Weighted clusters for the spin-1 bilinear-biquadratic model on the frustrated bilayer square lattice, J = (1, 0.6, 1), b = 0.2

Spins 1 sit on the infinite frustrated bilayer square lattice. Its 2D cell has two sites (A1, A2), and A1(1,0) is A1 shifted by (1,0) cells. Each cell's nine bonds form three symmetry classes:
class 1, J₁ = 1: A1–A1(1,0), A1–A1(0,1), A2–A2(1,0), A2–A2(0,1) (in a layer, making separate nets)
class 2, J₂ = 0.6: A1–A2 (rungs, making dimers)
class 3, J₃ = 1: A1–A2(1,0), A1–A2(−1,0), A1–A2(0,1), A1–A2(0,−1) (diagonals between the layers, making separate nets)
H = Σ J [Sᵢ·Sⱼ + b (Sᵢ·Sⱼ)²] counts each bond once, with b = 0.2 and ħ = 1. Bound the ground-state energy per site, e.

Bounds are rounded outwards (lower ones down, upper ones up). Gaps and percentages come from the printed numbers.

Let c₁, c₂, c₃ be the means of ⟨S·S⟩ over each class and q₁, q₂, q₃ those of ⟨(S·S)²⟩ over each class. Then e = 2c₁ + 0.3 c₂ + 2c₃ + 0.4 q₁ + 0.06 q₂ + 0.4 q₃. One bond has S·S = −2, −1, 1 at total spin 0, 1, 2, with levels −1.2, −0.8, 1.2 in classes 1 and 3; −0.72, −0.48, 0.72 in class 2. Term by term, e ≥ −4 × 1.2 − (1/2) × 0.72 = −5.1600.

Any state bounds e from above. These repeat a unit along the given cell vectors, perhaps with commuting or disjoint gates on top, so that interval arithmetic can evaluate them on the infinite lattice.
optimized unit | repeated by | e ≤
four unentangled spins | (1,1) (1,−1) | −2.04 + 10⁻⁶
two 10-site clusters | (3,−1) (1,3) | −2.1535
one 8-site cluster joined by two 3-site and one 2-site gate | (2,0) (0,2) | −2.1943

For Anderson's cluster bound, spread one cell's total couplings, 4 for c₁, 0.6 for c₂, 4 for c₃, 0.8 for q₁, 0.12 for q₂ and 0.8 for q₃, over the matching terms in a cluster, to make an operator W. Averaged over its symmetry copies, ⟨W⟩ = 2e in the ground state, so e ≥ λ/2 for its lowest eigenvalue λ. The weights can be tuned, and other terms added with weights that cancel over equivalent places, since neither changes that average. These are six of 41 clusters tried with tuned weights, each the best trade-off of bound and simplicity in its size range, except V, picked as a weaker contrast:
I, a triangle with one of its 13 neighbours: A1, A2, A2(1,0), A2(2,0)
II, A1 with four of its nine neighbours: A1, A1(−1,0), A2, A2(−1,0), A1(1,0)
III, a triangle with four of its 13 neighbours: A1, A2, A2(1,0), A2(0,1), A2(0,−1), A1(0,1), A1(0,−1)
IV, a triangle with five of its 13 neighbours: A1, A2, A2(1,0), A2(0,1), A2(0,−1), A1(0,1), A1(0,−1), A1(−1,0)
V, a class-1 square with four of its 20 neighbours: A1, A1(1,0), A1(1,1), A1(0,1), A2, A2(1,0), A2(0,1), A2(1,1)
VI, a class-2 bond with its eight neighbours: A1, A2, A1(1,0), A1(−1,0), A1(0,1), A1(0,−1), A2(1,0), A2(−1,0), A2(0,1), A2(0,−1)

The table has certified lower bounds on e, with the number of free weights in brackets. The gap is from a row's best bound to the best trial state's energy, relative to 3.3410, that state's depth below the infinite-temperature energy 86/75.
cluster | sites | bonds by class | equal weights | tuned weights | added pair terms | added four-site terms | gap | seconds
I | 4 | 2+1+1 | −3.1771 | −3.1765 (2) | none free | none free | 29% | <0.1
II | 5 | 3+2+3 | −3.0879 | −3.0831 (10) | none free | −3.0831 (11) | 27% | <0.1
III | 7 | 5+3+5 | −2.6817 | −2.6789 (10) | −2.6789 (12) | −2.6789 (21) | 15% | 0.2
IV | 8 | 6+3+6 | −2.5773 | −2.5749 (6) | −2.5748 (8) | −2.5746 (18) | 11% | 0.8
V | 8 | 8+4+8 | −2.8299 | none free | none free | none free | 19% | <0.1
VI | 10 | 8+5+8 | −2.4452 | −2.4427 (2) | none free | not run | 7.4% | 2
On VI, tuned weights close 1.0% of the gap from −2.4452 and added pair terms none. The 7 sites of III beat the 8 of V by 0.151.

Number the sites of VI from 1 to 10. Each row's terms share its weight evenly.
for | terms | equal weight | mean in a ground state of that W | tuned weight
c₁ | 1–3, 1–4, 1–5, 1–6, 2–7, 2–8, 2–9, 2–10 | 4 | −1.121 | 4
c₂ | 1–2 | 0.12 | 0.993 | −0.65
c₂ | 3–7, 4–8, 5–9, 6–10 | 0.48 | 0.998 | 1.25
c₃ | 1–7, 1–8, 1–9, 1–10, 2–3, 2–4, 2–5, 2–6 | 4 | −1.121 | 4
q₁ | 1–3, 1–4, 1–5, 1–6, 2–7, 2–8, 2–9, 2–10 | 0.8 | 2.102 | 0.8
q₂ | 1–2 | 0.024 | 1.007 | 1.13
q₂ | 3–7, 4–8, 5–9, 6–10 | 0.096 | 1.002 | −1.01
q₃ | 1–7, 1–8, 1–9, 1–10, 2–3, 2–4, 2–5, 2–6 | 0.8 | 2.102 | 0.8
Equal weights let c₂ be 0.993 on 1–2 but 0.998 on the equivalent 3–7. Tuning gives these two terms the weights −0.65 and 0.31, and both means become 0.997 in a mixture of the tuned W's lowest states. For total Sᶻ = 4, 5, 6, 7, 8, W's lowest levels are −4.8852, −4.8852, −4.8852, −2.1755, 1.1611, and no other sector goes below the least of them. With these rounded weights, interval Cholesky factorization proves W ≥ −4.8853, so e ≥ −2.4427.

So −2.4427 ≤ e ≤ −2.1943, which is 0.1543 to 0.4027 below the unentangled state's −2.04. Diagonalizing 12 sites with periods (2,−2) (1,2) gives an uncertified −0.9119, which the upper bound rules out for the infinite lattice.
uncertified mean | optimum of cluster VI | best trial state | difference × coefficient in e
c₁ | −1.1222 | −1.0403 | 0.1638
c₂ | 0.9974 | 0.9895 | −0.0024
c₃ | −1.1222 | −1.0505 | 0.1434
q₁ | 2.1083 | 2.0334 | −0.0300
q₂ | 1.0026 | 1.0017 | −0.0001
q₃ | 2.1083 | 2.0428 | −0.0262
The last column adds up to 0.2485, which differs from cluster VI's gap of 0.2484 owing to rounding.

Retuning cluster IV, without added terms, at other values of b gives these bounds, beside some of its uncertified means:
b | e ≥ | q₁ | q₂ | q₃
−0.4 | −8.0183 | 2.23 | 1.01 | 2.23
−0.2 | −6.1832 | 2.21 | 1.00 | 2.21
0 | −4.3667 | 2.18 | 1.00 | 2.18
0.4 | −0.8189 | 2.09 | 1.03 | 2.09
0.6 | 0.8773 | 1.98 | 1.10 | 1.98
1 | 3.2666 | 1.08 | 1.55 | 1.08
Used as a trial state at another b, the original ground state has energy e + (2q₁ + 0.3 q₂ + 2q₃)(b − 0.2), which can't be below that row's bound. Since e ≤ −2.1943, b = 0.6 gives 2q₁ + 0.3 q₂ + 2q₃ ≥ (0.8773 + 2.1943)/0.4 ≥ 7.679 and b = −0.4 gives 2q₁ + 0.3 q₂ + 2q₃ ≤ (−8.0183 + 2.1943)/(−0.6) ≤ 9.707.